Bazley against Temple for masses 2, 1 and 200 and charges −3/4, −1 and 2

In the 3D continuum (ħ = 1), three particles with masses 2, 1 and 200 and charges −3/4, −1 and 2 have
H = p₁²/4 + p₂²/2 + p₃²/400 + 3/(4r₁₂) − 3/(2r₁₃) − 2/r₂₃.
E is the bottom of the spectrum at zero total momentum.

Final and intermediate bounds are rounded outwards (lower ones down, upper ones up), with the masses around a fixed centre rounded up. Gaps come from the printed bounds.

1. Bazley's projection. Since p₃² = (p₁ + p₂)² = p₁²/2 − p₂² + 2((1/2)p₁ + p₂)², the kinetic energy is at least that of masses 2.00 and 1.01 around a fixed centre. Without 3/(4r₁₂) the ground state is exp(−3r₁₃ − 2.02r₂₃), at −9/4 − 2.02 = −4.27, and the next level is 1.515 higher. That alone gives E ≥ −4.27. The bare ground state has ⟨r₁₂⟩ = 3/6 + 3/4.04 − (3·3² + 7·3·2.02 + 3·2.02²)/(2·5.02³) ≤ 0.9199, so by Cauchy–Schwarz 3/(4r₁₂) is at least (3/4)/0.9199 times its projector. That lifts this one state and leaves the next level where it is.
E ≥ −4.27 + min((3/4)/0.9199, 1.515) ≥ −3.455. It also shows that H's second level is at least −2.755.

2. Unscreened exponents. For ψ = exp(−2.97r₁₃ − 1.99r₂₃),
Hψ/ψ = −4.2172275 − 0.00015/r₁₃ − 0.00005/r₂₃ + 3/(4r₁₂) − 0.0295515·cos θ, with θ the angle at 3.
1/r₁₃ has mean and standard deviation 2.97, and 1/r₂₃ has 1.99; cos θ has mean 0 and variance 1/3. These are independent. Particle 2's cloud has the potential 1/r − (1.99 + 1/r)e^(−3.98r), and ⟨1/r₁₂²⟩ = ∫k dk/((1 + k²/35.2836)(1 + k²/15.8404))².
⟨1/r₁₂⟩ = 2.97·1.99·(2.97² + 3·2.97·1.99 + 1.99²)/4.96³ ≈ 1.477862
⟨1/r₁₂²⟩ = 2·5.9103²·12.781/4.8608² − 8·5.9103⁴·ln(2.97/1.99)/4.8608³ ≈ 3.756652, so Var(1/r₁₂) ≈ 1.5726
⟨1/(r₁₂r₁₃)⟩ = 2.97²·1.99·6.95/4.96² ≈ 4.958924, so their covariance is about 0.56967
⟨1/(r₁₂r₂₃)⟩ = 1.99²·2.97·7.93/4.96² ≈ 3.791163, so their covariance is about 0.85022
⟨cos θ/r₁₂⟩ = 5.9103²/4.96³ ≈ 0.28627
H's mean is −4.2172275 − 0.00015·2.97 − 0.00005·1.99 + (3/4)·1.477862, between −3.110 and −3.109, so E ≤ −3.109. Its variance, about (0.00015·2.97)² + (0.00005·1.99)² + 0.0295515²/3 + (9/16)·1.5726 − 0.000225·0.56967 − 0.000075·0.85022 − 0.04432725·0.28627, is at most 0.8720.
Temple's inequality, mean − variance/(second level − mean), gives E ≥ −3.110 − 0.8720/(3.109 − 2.755) ≥ −5.574.

3. Screened exponents. For ψ = exp(−2.8r₁₃ − 1.6r₂₃),
Hψ/ψ = −3.266 − 0.086/r₁₃ − 0.392/r₂₃ + 3/(4r₁₂) − 0.0224·cos θ.
1/r₁₃ has mean and standard deviation 2.8, and 1/r₂₃ has 1.6.
⟨1/r₁₂⟩ = 2.8·1.6·(2.8² + 3·2.8·1.6 + 1.6²)/4.4³ ≈ 1.253794
⟨1/r₁₂²⟩ = 2·4.48²·10.4/5.28² − 8·4.48⁴·ln(2.8/1.6)/5.28³ ≈ 2.722945, so Var(1/r₁₂) ≈ 1.1509
⟨1/(r₁₂r₁₃)⟩ = 2.8²·1.6·6/4.4² ≈ 3.887603, so their covariance is about 0.37698
⟨1/(r₁₂r₂₃)⟩ = 1.6²·2.8·7.2/4.4² ≈ 2.665785, so their covariance is about 0.65971
⟨cos θ/r₁₂⟩ = 4.48²/4.4³ ≈ 0.23561
H's mean is −3.266 − 0.086·2.8 − 0.392·1.6 + (3/4)·1.253794, between −3.194 and −3.193, so E ≤ −3.193. Its variance, about (0.086·2.8)² + (0.392·1.6)² + 0.0224²/3 + (9/16)·1.1509 − 0.129·0.37698 − 0.588·0.65971 − 0.0336·0.23561, is at most 0.6545.
Temple's inequality gives E ≥ −3.194 − 0.6545/(3.193 − 2.755) ≥ −4.689.

4. Retuned exponents, aimed at Temple's bound. For ψ = exp(−2.87r₁₃ − 1.68r₂₃),
Hψ/ψ = −3.49807325 − 0.05065/r₁₃ − 0.3116/r₂₃ + 3/(4r₁₂) − 0.024108·cos θ.
1/r₁₃ has mean and standard deviation 2.87, and 1/r₂₃ has 1.68.
⟨1/r₁₂⟩ = 2.87·1.68·(2.87² + 3·2.87·1.68 + 1.68²)/4.55³ ≈ 1.306494
⟨1/r₁₂²⟩ = 2·4.8216²·11.0593/5.4145² − 8·4.8216⁴·ln(2.87/1.68)/5.4145³ ≈ 2.953151, so Var(1/r₁₂) ≈ 1.2462
⟨1/(r₁₂r₁₃)⟩ = 2.87²·1.68·6.23/4.55² ≈ 4.164265, so their covariance is about 0.41463
⟨1/(r₁₂r₂₃)⟩ = 1.68²·2.87·7.42/4.55² ≈ 2.903231, so their covariance is about 0.70832
⟨cos θ/r₁₂⟩ = 4.8216²/4.55³ ≈ 0.24680
H's mean is −3.49807325 − 0.05065·2.87 − 0.3116·1.68 + (3/4)·1.306494, between −3.188 and −3.187, so E ≤ −3.187. Its variance, about (0.05065·2.87)² + (0.3116·1.68)² + 0.024108²/3 + (9/16)·1.2462 − 0.075975·0.41463 − 0.4674·0.70832 − 0.036162·0.24680, is at most 0.6249.
Temple's inequality gives E ≥ −3.188 − 0.6249/(3.187 − 2.755) ≥ −4.635.

Result: −3.455 ≤ E ≤ −3.193. Relative to the trial state's total binding, 3.193, the gaps are 33.7% (no repulsion), 8.2% (Bazley), 74.6% (Temple, unscreened exponents), 46.9% (Temple, screened exponents) and 45.2% (Temple, retuned exponents). A large basis gives −3.229 (uncertified), 0.226 above the lower bound and 0.036 below the upper. By Eckart's inequality, the ground state's weight in exp(−2.8r₁₃ − 1.6r₂₃) is at least (3.193 − 2.755)/(3.455 − 2.755) ≥ 0.62.

Second case. Three particles with masses 2, 1 and 200 and charges −1, −1 and 3 have
H = p₁²/4 + p₂²/2 + p₃²/400 + 1/r₁₂ − 3/r₁₃ − 3/r₂₃.

1. Bazley's projection. Since p₃² = (p₁ + p₂)² = p₁²/2 − p₂² + 2((1/2)p₁ + p₂)², the kinetic energy is at least that of masses 2.00 and 1.01 around a fixed centre. Without 1/r₁₂ the ground state is exp(−6r₁₃ − 3.03r₂₃), at −9 − 4.545 = −13.545, and the next level is 3.40875 higher. That alone gives E ≥ −13.545. The bare ground state has ⟨r₁₂⟩ = 3/12 + 3/6.06 − (3·6² + 7·6·3.03 + 3·3.03²)/(2·9.03³) ≤ 0.5666, so by Cauchy–Schwarz 1/r₁₂ is at least 1/0.5666 times its projector.
E ≥ −13.545 + min(1/0.5666, 3.40875) ≥ −11.781. It also shows that H's second level is at least −10.137.

2. Unscreened exponents. For ψ = exp(−5.94r₁₃ − 2.99r₂₃),
Hψ/ψ = −13.40150925 − 0.0003/r₁₃ + 0.00495/r₂₃ + 1/r₁₂ − 0.088803·cos θ, with θ the angle at 3.
1/r₁₃ has mean and standard deviation 5.94, and 1/r₂₃ has 2.99; cos θ has mean 0 and variance 1/3. These are independent. Particle 2's cloud has the potential 1/r − (2.99 + 1/r)e^(−5.98r), and ⟨1/r₁₂²⟩ = ∫k dk/((1 + k²/141.1344)(1 + k²/35.7604))².
⟨1/r₁₂⟩ = 5.94·2.99·(5.94² + 3·5.94·2.99 + 2.99²)/8.93³ ≈ 2.431825
⟨1/r₁₂²⟩ = 2·17.7606²·44.2237/26.3435² − 8·17.7606⁴·ln(5.94/2.99)/26.3435³ ≈ 10.31431, so Var(1/r₁₂) ≈ 4.4005
⟨1/(r₁₂r₁₃)⟩ = 5.94²·2.99·11.92/8.93² ≈ 15.76948, so their covariance is about 1.3244
⟨1/(r₁₂r₂₃)⟩ = 2.99²·5.94·14.87/8.93² ≈ 9.902318, so their covariance is about 2.6312
⟨cos θ/r₁₂⟩ = 17.7606²/8.93³ ≈ 0.44296
H's mean is −13.40150925 − 0.0003·5.94 + 0.00495·2.99 + 2.431825, between −10.957 and −10.956, so E ≤ −10.956. Its variance, about (0.0003·5.94)² + (0.00495·2.99)² + 0.088803²/3 + 4.4005 − 0.0006·1.3244 + 0.0099·2.6312 − 0.177606·0.44296, is at most 4.350.
Temple's inequality, mean − variance/(second level − mean), gives E ≥ −10.957 − 4.350/(10.956 − 10.137) ≥ −16.269.

3. Screened exponents. For ψ = exp(−5.8r₁₃ − 2.3r₂₃),
Hψ/ψ = −11.152325 − 0.071/r₁₃ − 0.6885/r₂₃ + 1/r₁₂ − 0.0667·cos θ.
1/r₁₃ has mean and standard deviation 5.8, and 1/r₂₃ has 2.3.
⟨1/r₁₂⟩ = 5.8·2.3·(5.8² + 3·5.8·2.3 + 2.3²)/8.1³ ≈ 1.981768
⟨1/r₁₂²⟩ = 2·13.34²·38.93/28.35² − 8·13.34⁴·ln(5.8/2.3)/28.35³ ≈ 6.955081, so Var(1/r₁₂) ≈ 3.0277
⟨1/(r₁₂r₁₃)⟩ = 5.8²·2.3·10.4/8.1² ≈ 12.26442, so their covariance is about 0.77017
⟨1/(r₁₂r₂₃)⟩ = 2.3²·5.8·13.9/8.1² ≈ 6.500226, so their covariance is about 1.9422
⟨cos θ/r₁₂⟩ = 13.34²/8.1³ ≈ 0.33485
H's mean is −11.152325 − 0.071·5.8 − 0.6885·2.3 + 1.981768, between −11.166 and −11.165, so E ≤ −11.165. Its variance, about (0.071·5.8)² + (0.6885·2.3)² + 0.0667²/3 + 3.0277 − 0.142·0.77017 − 1.377·1.9422 − 0.1334·0.33485, is at most 2.878.
Temple's inequality gives E ≥ −11.166 − 2.878/(11.165 − 10.137) ≥ −13.966.

4. Retuned exponents, aimed at Temple's bound. For ψ = exp(−5.9r₁₃ − 2.4r₂₃),
Hψ/ψ = −11.683925 − 0.0205/r₁₃ − 0.588/r₂₃ + 1/r₁₂ − 0.0708·cos θ.
1/r₁₃ has mean and standard deviation 5.9, and 1/r₂₃ has 2.4.
⟨1/r₁₂⟩ = 5.9·2.4·(5.9² + 3·5.9·2.4 + 2.4²)/8.3³ ≈ 2.0566889
⟨1/r₁₂²⟩ = 2·14.16²·40.57/29.05² − 8·14.16⁴·ln(5.9/2.4)/29.05³ ≈ 7.4778919, so Var(1/r₁₂) ≈ 3.2479
⟨1/(r₁₂r₁₃)⟩ = 5.9²·2.4·10.7/8.3² ≈ 12.976060, so their covariance is about 0.84160
⟨1/(r₁₂r₂₃)⟩ = 2.4²·5.9·14.2/8.3² ≈ 7.0049760, so their covariance is about 2.0689
⟨cos θ/r₁₂⟩ = 14.16²/8.3³ ≈ 0.35066
H's mean is −11.683925 − 0.0205·5.9 − 0.588·2.4 + 2.0566889, between −11.160 and −11.159, so E ≤ −11.159. Its variance, about (0.0205·5.9)² + (0.588·2.4)² + 0.0708²/3 + 3.2479 − 0.041·0.84160 − 1.176·2.0689 − 0.1416·0.35066, is at most 2.739.
Temple's inequality gives E ≥ −11.160 − 2.739/(11.159 − 10.137) ≥ −13.841.

Result: −11.781 ≤ E ≤ −11.165. Relative to the trial state's total binding, 11.165, the gaps are 21.3% (no repulsion), 5.5% (Bazley), 45.7% (Temple, unscreened exponents), 25.1% (Temple, screened exponents) and 24.0% (Temple, retuned exponents). A large basis gives −11.209 (uncertified). By Eckart's inequality, the ground state's weight in exp(−5.8r₁₃ − 2.3r₂₃) is at least (11.165 − 10.137)/(11.781 − 10.137) ≥ 0.62.